A nuclear rotor with two frozen quasiparticles at spin 31: bounds from sums of squares

A rigid core with rotational constants a_k = 5, 2, 3 carries a fixed angular momentum j = (9/2, 0, 11/2). Its energy is Σ a_k (S_k − j_k)², less the constant 192. On the 63 states of S = 31, with [S_x, S_y] = iS_z,
H = 5 S_x² + 2 S_y² + 3 S_z² − 45 S_x − 33 S_z.
Bound the lowest eigenvalue E.

Bounds are rounded outwards (lower ones down, upper ones up). Gaps and percentages come from the printed numbers, unless stated otherwise.

A coherent state along the unit vector n has ⟨S_x²⟩ = 945.5 n_x² + 15.5, so ⟨H⟩ = 4727.5 n_x² + 1891 n_y² + 2836.5 n_z² − 1395 n_x − 1023 n_z + 155. At n = (0.25, √0.6459, 0.54), E ≤ 1597.9. At the unrounded minimum the curvatures of ⟨H⟩/S are 41.63 and 173.5, so harmonic fluctuations would lower its 1597.77 by (√173.5 − √41.63)²/4, to 1586.48 (uncertified). With m the projection on the unrounded best n, the states m = 30 and 29 lie 108 and 213 above m = 31, and |⟨31|H|29⟩| ≈ 47.0. Mixing m ≥ 29 gives E ≤ 1587.82, m ≥ 27 gives E ≤ 1586.30, m ≥ 23 gives E ≤ 1585.91 and m ≥ 15 gives E ≤ 1585.88.

Berezin–Lieb. H is an integral over coherent-state projectors, which resolve the identity, of a function found by S_x → 32 n_x and S_x² → 32·32.5 n_x² − 16. So E is at least that function's minimum on the sphere. The function is 5200 n_x² + 2080 n_y² + 3120 n_z² − 1440 n_x − 1056 n_z − 160. Adding −2080 (n² − 1) and completing squares, E ≥ −160 + 2080 − 720²/3120 − 528²/1040 ≥ 1485.7.

Real squares. Adding −2 times the Casimir S_x² + S_y² + S_z² = 992 gives H − 1984 = 3 S_x² + S_z² − 45 S_x − 33 S_z. Completing each square, E ≥ 1984 − 22.5²/3 − 16.5² ≥ 1543.0. Equality would need the sharp values S_x = 7.5 and S_z = 16.5, against ΔS_x ΔS_y ≥ |⟨S_z⟩|/2 = 8.25.

Complex squares are positive too, and bring in the commutators:
A = 3.001 S_x + 0.05 iS_y − 22.495, A†A = 9.006001 S_x² + 0.0025 S_y² − 135.01499 S_x − 0.15005 S_z + 506.025025,
B = 1.001 S_z − 0.01 iS_y − 16.475, B†B = 0.0001 S_y² + 1.002001 S_z² − 0.01001 S_x − 32.98295 S_z + 271.425625.
With −1.999 times the Casimir,
H − 1983.008 = 3.001 S_x² + 0.001 S_y² + 1.001 S_z² − 45 S_x − 33 S_z = A†A/3.001 + B†B/1.001 + r S_y² − 22.495²/3.001 − 16.475²/1.001,
where r = 0.001 − 0.05²/3.001 − 0.01²/1.001 ≈ 6.7×10⁻⁵ > 0. So E ≥ 1983.008 − 22.495²/3.001 − 16.475²/1.001 ≥ 1543.23.

Diagonalization gives E ≤ 1585.870, which is about 11.9 below the best coherent state's 1597.77. Gaps are shares of that 11.9. The ground state's unrounded moments give ⟨A†A/3.001⟩ ≈ 20, ⟨B†B/1.001⟩ ≈ 22 and ⟨r S_y²⟩ ≈ 0.041. The harmonic estimate is too high by 5.1%. The best sums of squares of polynomials of degree d in the spin give these bounds, beside the (uncertified) moments of their dual solutions. Each row has its own certificate, which isn't printed, so d = 1 can beat the rounded squares above.
d | operators | E ≥ | gap | ⟨S_x²⟩ | ⟨S_y²⟩ | ⟨S_z²⟩ | ⟨S_x⟩ | ⟨S_z⟩ | time
1 | 4 | 1543.328 | 357% | 56.32 | 664.29 | 271.39 | 7.50 | 16.47 | 20 ms
2 | 9 | 1584.576 | 11% | 63.89 | 609.19 | 318.92 | 7.59 | 17.22 | 70 ms
3 | 16 | 1585.746 | 1.0% | 64.44 | 611.58 | 315.99 | 7.59 | 17.15 | 0.2 s
4 | 25 | 1585.852 | 0.15% | 64.50 | 612.38 | 315.12 | 7.59 | 17.13 | 0.4 s
exact | – | 1585.869 | – | 64.51 | 612.59 | 314.90 | 7.59 | 17.12 | –

For other spins, with the linear terms multiplied by S/31, the energy, that scale and each method's gap are below. The row S = 31 uses the figures above, and the others unrounded ones.
S | E ≤ | scale | Berezin–Lieb | real squares | d = 1 | d = 2
15/2 | 110.2 | 4.69 | 512% | 180% | 174% | 3.6%
31/2 | 422.0 | 6.65 | 759% | 311% | 306% | 16%
31 | 1585.9 | 11.9 | 842% | 360% | 357% | 11%
62 | 6134.5 | 23.2 | 856% | 373% | 371% | 5.4%